From DG towards DQG, one inequality at a time: InO at 2.3 Å, (7e, 7o)

The bond is stretched from 1.95 to 2.3 Å. H is the Coulomb Hamiltonian of 7 electrons in the 7 natural orbitals of a ²B₂ CASSCF/def2-SVP (core potential on In) solution, with 11 inner orbitals (6 a₁, 1 a₂, 2 b₁, 2 b₂) kept full. This finite model is defined by its integrals in double precision, and its lower bounds say nothing about the continuum.

Orbitals (C2v labels; main atomic weights; outer means beyond the valence shells):
1 (a₁): O 2sσ
2 (b₁): O 2pπ
3 (a₁): σ; O 2p 78%, In 5p 16%
4 (b₂): O 2pπ
5 (a₁): partly outer σ
6 (b₁), 7 (b₂): outer O pπ

The determinant Φ with occupations |2221000⟩ and unpaired spins up lies at −263.9681 hartree. E is H's lowest doublet eigenvalue, in millihartree (mEh) from there, and −E will be called the correlation energy. Starting from the DG lower bound, how much does each short violated inequality of type Q buy?

Energy bounds are rounded outwards (lower ones down, upper ones up). The gaps and percentages that follow come from the printed numbers.

⟨H⟩ is linear in the one- and two-electron density matrices (the moments), so its minimum under conditions that every state obeys is a lower bound, here certified in interval arithmetic. The minimizing moments are called the optimum. With annihilators a, occupations n = a†a and their total N, ⟨B†B⟩ ≥ 0 for any linear combination B of monomials aa (D), a†a† (Q) or a†a (G). With S_z = S = 1/2, the sum rules are ⟨X(N↑ − 4)⟩ = ⟨X(N↓ − 3)⟩ = ⟨XS₊⟩ = 0 for X = 1 or a†a.

Full CI (196 ²B₂ functions) gives a state Ψ with the leading weights |2221000⟩ 0.965, |2111110⟩ 0.0098, |2201200⟩ 0.0086, |2021020⟩ 0.0048, |2210101⟩ 0.0041, |2120011⟩ 0.0038 and occupations 1.998, 1.975, 1.966, 0.992, 0.034, 0.025, 0.009. Another doublet lies only about 3.0 mEh higher, so an optimum may resemble a mixture of states more than Ψ. Ψ proves E ≤ −77.58 and is numerically exact, so a lower bound's gap to that is its own slack. DG gives E ≥ −95.06, a gap of 23% of the correlation energy, and DQG gives E ≥ −84.87 (9.4%, in 0.2 s). Each step below finds a few monomials that expose a violation in the last optimum, imposes the condition on all their combinations (a small block of its matrix), and minimizes again. Progress is given as a share of the way from DG to DQG. Moments are uncertified, and those of the DG optimum include the occupations 1.990, 1.584, 1.951, 1.387, 0.041, 0.026, 0.021.

Step 1. The optimum violates Q on orbitals 1 [O 2sσ], 3 [σ] and 5 [partly outer σ]. Take B₁ = a†₅↑a†₅↓, B₂ = a†₃↑a†₃↓ and B₃ = a†₁↑a†₁↓.
rounded mean of | Ψ | DG
B₁†B₁ = (1−n₅↑)(1−n₅↓) = 1 − n₅↑ − n₅↓ + n₅↑n₅↓ | 0.9752 | 0.9736
B₂†B₂ = (1−n₃↑)(1−n₃↓) = 1 − n₃↑ − n₃↓ + n₃↑n₃↓ | 0.0091 | 0.0121
B₃†B₃ = (1−n₁↑)(1−n₁↓) = 1 − n₁↑ − n₁↓ + n₁↑n₁↓ | 0.0008 | 0.0044
B₁†B₂ = a₅↓a₅↑a†₃↑a†₃↓ = a†₃↑a†₃↓a₅↓a₅↑ | −0.0927 | −0.1083
B₁†B₃ = a₅↓a₅↑a†₁↑a†₁↓ = a†₁↑a†₁↓a₅↓a₅↑ | −0.0100 | −0.0457
B₂†B₃ = a₃↓a₃↑a†₁↑a†₁↓ = a†₁↑a†₁↓a₃↓a₃↑ | 0.0012 | −0.0021
For B = B₁ + 5B₂ + 4B₃, the last column gives ⟨B†B⟩ = 0.9736 + 25×0.0121 + 16×0.0044 − 10×0.1083 − 8×0.0457 − 40×0.0021 = −0.1861, against 0.2565 in Ψ. Then E ≥ −94.55, up by 0.51, and 5.0% of the way.

Step 2. The optimum violates Q on orbitals 1 [O 2sσ], 3 [σ], 4 [O 2pπ], 5 [partly outer σ] and 7 [outer O pπ]. Take B₁ = a†₄↓a†₇↑, B₂ = a†₃↓a†₅↑ and B₃ = a†₁↑a†₁↓.
rounded mean of | Ψ | after step 1
B₁†B₁ = (1−n₄↓)(1−n₇↑) = 1 − n₄↓ − n₇↑ + n₄↓n₇↑ | 0.9898 | 0.5912
B₂†B₂ = (1−n₃↓)(1−n₅↑) = 1 − n₃↓ − n₅↑ + n₃↓n₅↑ | 0.0076 | 0.0153
B₃†B₃ = (1−n₁↑)(1−n₁↓) = 1 − n₁↑ − n₁↓ + n₁↑n₁↓ | 0.0008 | 0.0045
B₁†B₂ = a₇↑a₄↓a†₃↓a†₅↑ = a†₃↓a†₅↑a₇↑a₄↓ | −0.0001 | −0.0009
B₁†B₃ = a₇↑a₄↓a†₁↑a†₁↓ = a†₁↑a†₁↓a₇↑a₄↓ | −0.0212 | −0.0524
B₂†B₃ = a₅↑a₃↓a†₁↑a†₁↓ = a†₁↑a†₁↓a₅↑a₃↓ | −0.0003 | −0.0097
For B = B₁ + 3B₂ + 7B₃, the last column gives ⟨B†B⟩ = 0.5912 + 9×0.0153 + 49×0.0045 − 6×0.0009 − 14×0.0524 − 42×0.0097 = −0.1970, against 0.7874 in Ψ. Then E ≥ −94.03, up by 0.52, and 10% of the way.

Step 3. The optimum violates Q on orbitals 1 [O 2sσ] and 6 [outer O pπ]. For B = a†₁↑a†₆↑, B†B = (1−n₁↑)(1−n₆↑) = 1 − n₁↑ − n₆↑ + n₁↑n₆↑ has the mean 0.0007 in Ψ, but −0.0017 in that optimum. Then E ≥ −93.75, up by 0.28, and 13% of the way.

Step 4. The optimum violates Q on orbitals 1 [O 2sσ], 2, 4 [O 2pπ] and 6 [outer O pπ]. Take B₁ = a†₂↓a†₆↑, B₂ = a†₄↑a†₄↓ and B₃ = a†₁↑a†₁↓.
rounded mean of | Ψ | after step 3
B₁†B₁ = (1−n₂↓)(1−n₆↑) = 1 − n₂↓ − n₆↑ + n₂↓n₆↑ | 0.0074 | 0.3868
B₂†B₂ = (1−n₄↑)(1−n₄↓) = 1 − n₄↑ − n₄↓ + n₄↑n₄↓ | 0.0083 | 0.0066
B₃†B₃ = (1−n₁↑)(1−n₁↓) = 1 − n₁↑ − n₁↓ + n₁↑n₁↓ | 0.0008 | 0.0046
B₁†B₂ = a₆↑a₂↓a†₄↑a†₄↓ = a†₄↑a†₄↓a₆↑a₂↓ | 0.0003 | 0.0130
B₁†B₃ = a₆↑a₂↓a†₁↑a†₁↓ = a†₁↑a†₁↓a₆↑a₂↓ | 0.0003 | 0.0355
B₂†B₃ = a₄↓a₄↑a†₁↑a†₁↓ = a†₁↑a†₁↓a₄↓a₄↑ | −0.0003 | −0.0048
For B = B₁ − 4B₂ − 6B₃, the last column gives ⟨B†B⟩ = 0.3868 + 16×0.0066 + 36×0.0046 − 8×0.0130 − 12×0.0355 − 48×0.0048 = −0.1024, against 0.1486 in Ψ. Then E ≥ −93.59, up by 0.16, and 14% of the way.

Step 5. The optimum violates Q on orbitals 1 [O 2sσ] and 7 [outer O pπ]. For B = a†₁↑a†₇↑, B†B = (1−n₁↑)(1−n₇↑) = 1 − n₁↑ − n₇↑ + n₁↑n₇↑ has the mean 0.0003 in Ψ, but −0.0011 in that optimum. Then E ≥ −93.47, up by 0.12, and 16% of the way.

Step 6. The optimum violates Q on orbitals 1 [O 2sσ], 2 [O 2pπ] and 6 [outer O pπ]. Take B₁ = a†₆↑a†₆↓, B₂ = a†₂↑a†₂↓ and B₃ = a†₁↑a†₁↓.
rounded mean of | Ψ | after step 5
B₁†B₁ = (1−n₆↑)(1−n₆↓) = 1 − n₆↑ − n₆↓ + n₆↑n₆↓ | 0.9801 | 0.9807
B₂†B₂ = (1−n₂↑)(1−n₂↓) = 1 − n₂↑ − n₂↓ + n₂↑n₂↓ | 0.0054 | 0.0088
B₃†B₃ = (1−n₁↑)(1−n₁↓) = 1 − n₁↑ − n₁↓ + n₁↑n₁↓ | 0.0008 | 0.0046
B₁†B₂ = a₆↓a₆↑a†₂↑a†₂↓ = a†₂↑a†₂↓a₆↓a₆↑ | −0.0702 | −0.0553
B₁†B₃ = a₆↓a₆↑a†₁↑a†₁↓ = a†₁↑a†₁↓a₆↓a₆↑ | −0.0106 | −0.0411
B₂†B₃ = a₂↓a₂↑a†₁↑a†₁↓ = a†₁↑a†₁↓a₂↓a₂↑ | 0.0011 | −0.0047
For B = B₁ + 7B₂ + 8B₃, the last column gives ⟨B†B⟩ = 0.9807 + 49×0.0088 + 64×0.0046 − 14×0.0553 − 16×0.0411 − 112×0.0047 = −0.2519, against 0.2667 in Ψ. Then E ≥ −93.35, up by 0.12, and 17% of the way.

Step 7. The optimum violates Q on orbitals 1 [O 2sσ], 2, 4 [O 2pπ] and 6, 7 [outer O pπ]. Take B₁ = a†₄↓a†₇↑, B₂ = a†₂↓a†₆↑ and B₃ = a†₁↑a†₁↓.
rounded mean of | Ψ | after step 6
B₁†B₁ = (1−n₄↓)(1−n₇↑) = 1 − n₄↓ − n₇↑ + n₄↓n₇↑ | 0.9898 | 0.5713
B₂†B₂ = (1−n₂↓)(1−n₆↑) = 1 − n₂↓ − n₆↑ + n₂↓n₆↑ | 0.0074 | 0.4092
B₃†B₃ = (1−n₁↑)(1−n₁↓) = 1 − n₁↑ − n₁↓ + n₁↑n₁↓ | 0.0008 | 0.0047
B₁†B₂ = a₇↑a₄↓a†₂↓a†₆↑ = a†₂↓a†₆↑a₇↑a₄↓ | 0.0001 | −0.0007
B₁†B₃ = a₇↑a₄↓a†₁↑a†₁↓ = a†₁↑a†₁↓a₇↑a₄↓ | −0.0212 | −0.0437
B₂†B₃ = a₆↑a₂↓a†₁↑a†₁↓ = a†₁↑a†₁↓a₆↑a₂↓ | 0.0003 | 0.0365
For B = B₁ − B₂ + 10B₃, the last column gives ⟨B†B⟩ = 0.5713 + 0.4092 + 100×0.0047 + 2×0.0007 − 20×0.0437 − 20×0.0365 = −0.1521, against 0.6470 in Ψ. Then E ≥ −93.07, up by 0.28, and 20% of the way.

Step 8. The optimum violates Q on orbitals 1 [O 2sσ], 4 [O 2pπ], 5 [partly outer σ] and 7 [outer O pπ]. Take B₁ = a†₁↑a†₅↑ and B₂ = a†₄↑a†₇↑.
rounded mean of | Ψ | after step 7
B₁†B₁ = (1−n₁↑)(1−n₅↑) = 1 − n₁↑ − n₅↑ + n₁↑n₅↑ | 0.0007 | 0.0002
B₂†B₂ = (1−n₄↑)(1−n₇↑) = 1 − n₄↑ − n₇↑ + n₄↑n₇↑ | 0.0016 | −0.0003
B₁†B₂ = a₅↑a₁↑a†₄↑a†₇↑ = a†₄↑a†₇↑a₅↑a₁↑ | 0.0003 | 0.0012
The last column's −0.0003 for B₂ is already impossible, and the cross term makes it worse. For B = B₁ − B₂, ⟨B†B⟩ = 0.0002 − 0.0003 − 2×0.0012 = −0.0025, against 0.0017 in Ψ. Then E ≥ −92.97, up by 0.10, and 21% of the way.

Step 9. The optimum violates Q on orbitals 2 [O 2pπ] and 6 [outer O pπ]. For B = a†₂↑a†₆↑, B†B = (1−n₂↑)(1−n₆↑) = 1 − n₂↑ − n₆↑ + n₂↑n₆↑ has the mean 0.0005 in Ψ, but −0.0006 in that optimum. Then E ≥ −92.94, up by 0.03, and 21% of the way.

Step 10. The optimum violates Q on orbitals 1 [O 2sσ], 2 [O 2pπ], 5 [partly outer σ] and 6 [outer O pπ]. Take B₁ = a†₁↑a†₅↑ and B₂ = a†₂↑a†₆↑.
rounded mean of | Ψ | after step 9
B₁†B₁ = (1−n₁↑)(1−n₅↑) = 1 − n₁↑ − n₅↑ + n₁↑n₅↑ | 0.0007 | 0.0007
B₂†B₂ = (1−n₂↑)(1−n₆↑) = 1 − n₂↑ − n₆↑ + n₂↑n₆↑ | 0.0005 | 0.0000
B₁†B₂ = a₅↑a₁↑a†₂↑a†₆↑ = a†₂↑a†₆↑a₅↑a₁↑ | −0.0001 | −0.0013
In the last column B₂ has a mean square of about zero, which by Cauchy–Schwarz leaves no room for such a cross term. For B = B₁ + B₂, ⟨B†B⟩ = 0.0007 + 0.0000 − 2×0.0013 = −0.0019, against 0.0010 in Ψ. Then E ≥ −92.86, up by 0.08, and 22% of the way.

Some later steps, taken in the same way:
step | type | the block's lowest eigenvalue | E ≥ | of the way | gap over −E
15 | Q | −0.00085 | −92.33 | 27% | 19%
20 | Q | −0.00033 | −92.09 | 29% | 19%
30 | Q | −0.000063 | −92.06 | 29% | 19%
39 | Q | −0.000006 | −92.05 | 30% | 19%

At step 10, withdrawing the block of step 1, 2, 3, 4, 5, 6, 7, 8, 9 or 10 would cost 0.94, 0.21, 0.09, 0.20, 0.10, 0.24, 0.28, 0.13, under 0.01 or 0.08 mEh. After step 39 the search finds nothing more to add. After step 39, the whole matrix still has an eigenvalue of −0.017 in Q.